Weighted clusters for a Kitaev–Heisenberg–Γ-type model on the square-hexagon-dodecagon lattice, K = (1, 1, 1), J = −0.3, Γ = −0.3

Spins 1/2 with Pauli matrices σ = (X, Y, Z) sit on the infinite square-hexagon-dodecagon lattice (4.6.12). Its 2D cell has twelve sites (A1 to A12), and A11(−1,0) is A11 shifted by (−1,0) cells. Each cell's 18 bonds form three symmetry classes:
class 1, K₁ = 1: x-bonds A1–A2, A3–A5, A6–A7; y-bonds A4–A9, A8–A12, A10–A11 (making dimers)
class 2, K₂ = 1: z-bonds A1–A12, A2–A8, A3–A4, A5–A9, A6–A11, A7–A10 (making dimers)
class 3, K₃ = 1: x-bonds A4–A11(−1,0), A8–A9(0,1), A10–A12(1,−1); y-bonds A1–A3, A2–A6, A5–A7 (making dimers)
H = Σ K σᵞᵢσᵞⱼ + J Σ σᵢ·σⱼ + Γ Σ (σᵅᵢσᵝⱼ + σᵝᵢσᵅⱼ) counts each bond once, with J = −0.3 and Γ = −0.3. Here γ is the bond's own axis, and α and β are the other two. Bound the ground-state energy per site, e.

Bounds are rounded outwards (lower ones down, upper ones up). Unless stated otherwise, gaps and percentages come from the printed numbers.

Let k₁, k₂, k₃ be the means of ⟨σᵞσᵞ⟩ over each class, c₁, c₂, c₃ those of ⟨σ·σ⟩ over each class and g₁, g₂, g₃ those of ⟨σᵅσᵝ + σᵝσᵅ⟩ over each class. Then e = 0.5 k₁ + 0.5 k₂ + 0.5 k₃ − 0.15 c₁ − 0.15 c₂ − 0.15 c₃ − 0.15 g₁ − 0.15 g₂ − 0.15 g₃. A symmetry that permutes the bonds' axes permutes X, Y and Z with them, by a rotation that includes time reversal if the permutation is odd. One bond is diagonal in Bell states, with levels −0.1, −1.3, 1.3, 0.1. Term by term, e ≥ −(3/2) × 1.3 = −1.9500.

Any state bounds e from above. These repeat a unit along the given cell vectors, perhaps with commuting or disjoint gates on top, so that interval arithmetic can evaluate them on the infinite lattice.
optimized unit | repeated by | e ≤
twelve unentangled spins | (1,0) (0,1) | −0.6878
twelve spins with 18 commuting gates exp(−iθSᶻSᶻ), one a bond, in local axes | (1,0) (0,1) | −0.9104
one 12-site cluster | (1,0) (0,1) | −0.8976
one 12-site cluster joined by two 4-site gates | (1,0) (0,1) | −0.9459

For Anderson's cluster bound, spread one cell's total couplings, 6 for k₁, 6 for k₂, 6 for k₃, −1.8 for c₁, −1.8 for c₂, −1.8 for c₃, −1.8 for g₁, −1.8 for g₂ and −1.8 for g₃, over the matching terms in a cluster, to make an operator W. Averaged over its symmetry copies, ⟨W⟩ = 12e in the ground state, so e ≥ λ/12 for its lowest eigenvalue λ. The weights can be tuned, and other terms added with weights that cancel over equivalent places, since neither changes that average. These are four of 28 clusters tried with tuned weights, each the best trade-off of bound and simplicity in its size range, except III, picked as a weaker contrast:
I, a class-2 bond with its four neighbours: A1, A12, A2, A8, A3, A10(−1,1)
II, a square with its four neighbours: A1, A2, A8, A12, A3, A6, A9(0,1), A10(−1,1)
III, a class-1 bond with its four neighbours and two further sites: A1, A2, A8, A12, A3, A6, A4, A11
IV, a class-1 bond with its four neighbours and four further sites: A1, A2, A8, A12, A3, A6, A5, A7, A9(0,1), A10(−1,1)

The table has certified lower bounds on e, with the number of free weights in brackets. The gap is from a row's best bound to the best trial state's energy, relative to that energy's magnitude, 0.9459.
cluster | sites | bonds by class | equal weights | tuned weights | added pair terms | gap | seconds
I | 6 | 2+2+2 | −1.1453 | −1.0573 (3) | −1.0330 (17) | 9.2% | 0.3
II | 8 | 2+2+4 | −1.0288 | none free | −1.0161 (3) | 7.4% | 0.2
III | 8 | 2+4+2 | −1.1948 | −1.0536 (6) | −1.0142 (40) | 7.2% | 2
IV | 10 | 4+2+5 | −1.1043 | −1.0072 (12) | not run | 6.5% | 2
On IV, tuned weights close 61% of the gap from −1.1043.

Number the sites of II from 1 to 8. Each row's terms share its weight evenly.
for | terms | weight
k₁ | 1–2, 3–4 | 6
k₂ | 1–4, 2–3 | 6
k₃ | 1–5, 2–6, 3–7, 4–8 | 6
c₁ | 1–2, 3–4 | −1.8
c₂ | 1–4, 2–3 | −1.8
c₃ | 1–5, 2–6, 3–7, 4–8 | −1.8
g₁ | 1–2, 3–4 | −1.8
g₂ | 1–4, 2–3 | −1.8
g₃ | 1–5, 2–6, 3–7, 4–8 | −1.8
Interval Cholesky factorization proves W ≥ −12.3452, so e ≥ −1.0288.

That optimum still tells apart operators that the lattice makes equivalent. Added terms equalize the sets (a), (b) and (c) in turn.
set | added terms | mean just before its turn | weight
(a) | X₁Y₅, X₂Y₆, Y₃X₇, Y₄X₈ | −0.039 | −2.3
(a) | X₃Y₇, X₄Y₈, Y₁X₅, Y₂X₆ | 0.035 | 2.3
(b) | X₃Z₇, X₄Z₈, Y₁Z₅, Y₂Z₆ | 0.009 | 1
(b) | Z₃X₇, Z₄X₈, Z₁Y₅, Z₂Y₆ | −0.097 | −1
(c) | X₁Z₅, X₂Z₆, Y₃Z₇, Y₄Z₈ | −0.022 | −0.1
(c) | Z₁X₅, Z₂X₆, Z₃Y₇, Z₄Y₈ | 0.090 | 0.1
The nine earlier weights are now 6, 6, 6, −1.8, −1.8, −1.8, −1.8, −1.8, −1.8. With this rounding, W ≥ −12.1928, so e ≥ −1.0161, a gain of 0.0127. With unrounded weights, the three steps bring 63%, 34% and 3% of the gain.

The best lower bound is the table's entry for IV with tuned weights, whose certificate isn't printed. So −1.0072 ≤ e ≤ −0.9459, which is 0.2581 to 0.3194 below the unentangled state's −0.6878. Diagonalizing 12 sites with periods (1,0) (0,1) gives an uncertified −0.9622.
uncertified mean | optimum of cluster IV | best trial state | difference × coefficient in e
k₁ | −0.3591 | −0.3951 | −0.0180
k₂ | −0.5947 | −0.6428 | −0.0241
k₃ | −0.5565 | −0.3918 | 0.0824
c₁ | 0.4327 | 0.6735 | −0.0361
c₂ | 0.1638 | −0.1156 | 0.0419
c₃ | 0.6725 | 0.7051 | −0.0049
g₁ | 0.1543 | 0.0899 | 0.0097
g₂ | 0.1772 | 0.0962 | 0.0122
g₃ | 0.0793 | 0.0917 | −0.0019
The last column adds up to 0.0612, which differs from cluster IV's gap of 0.0613 owing to rounding.

Reusing cluster II, without added terms, at other values of Γ gives these bounds, beside some of its uncertified means:
Γ | e ≥ | g₁ | g₂ | g₃
−0.9 | −1.3502 | 0.01 | 1.03 | 0.89
−0.7 | −1.1798 | 0.09 | 0.84 | 0.46
−0.5 | −1.0818 | 0.19 | 0.42 | 0.07
−0.1 | −1.0009 | 0.06 | 0.08 | 0.01
0.1 | −1.0015 | −0.08 | −0.09 | −0.01
0.5 | −1.1478 | −0.52 | −0.50 | −0.30
Used as a trial state at another Γ, the original ground state has energy e + (0.5 g₁ + 0.5 g₂ + 0.5 g₃)(Γ + 0.3), which can't be below that row's bound. Since e ≤ −0.9459, Γ = 0.1 gives 0.5 g₁ + 0.5 g₂ + 0.5 g₃ ≥ (−1.0015 + 0.9459)/0.4 ≥ −0.139 and Γ = −0.7 gives 0.5 g₁ + 0.5 g₂ + 0.5 g₃ ≤ (−1.1798 + 0.9459)/(−0.4) ≤ 0.585.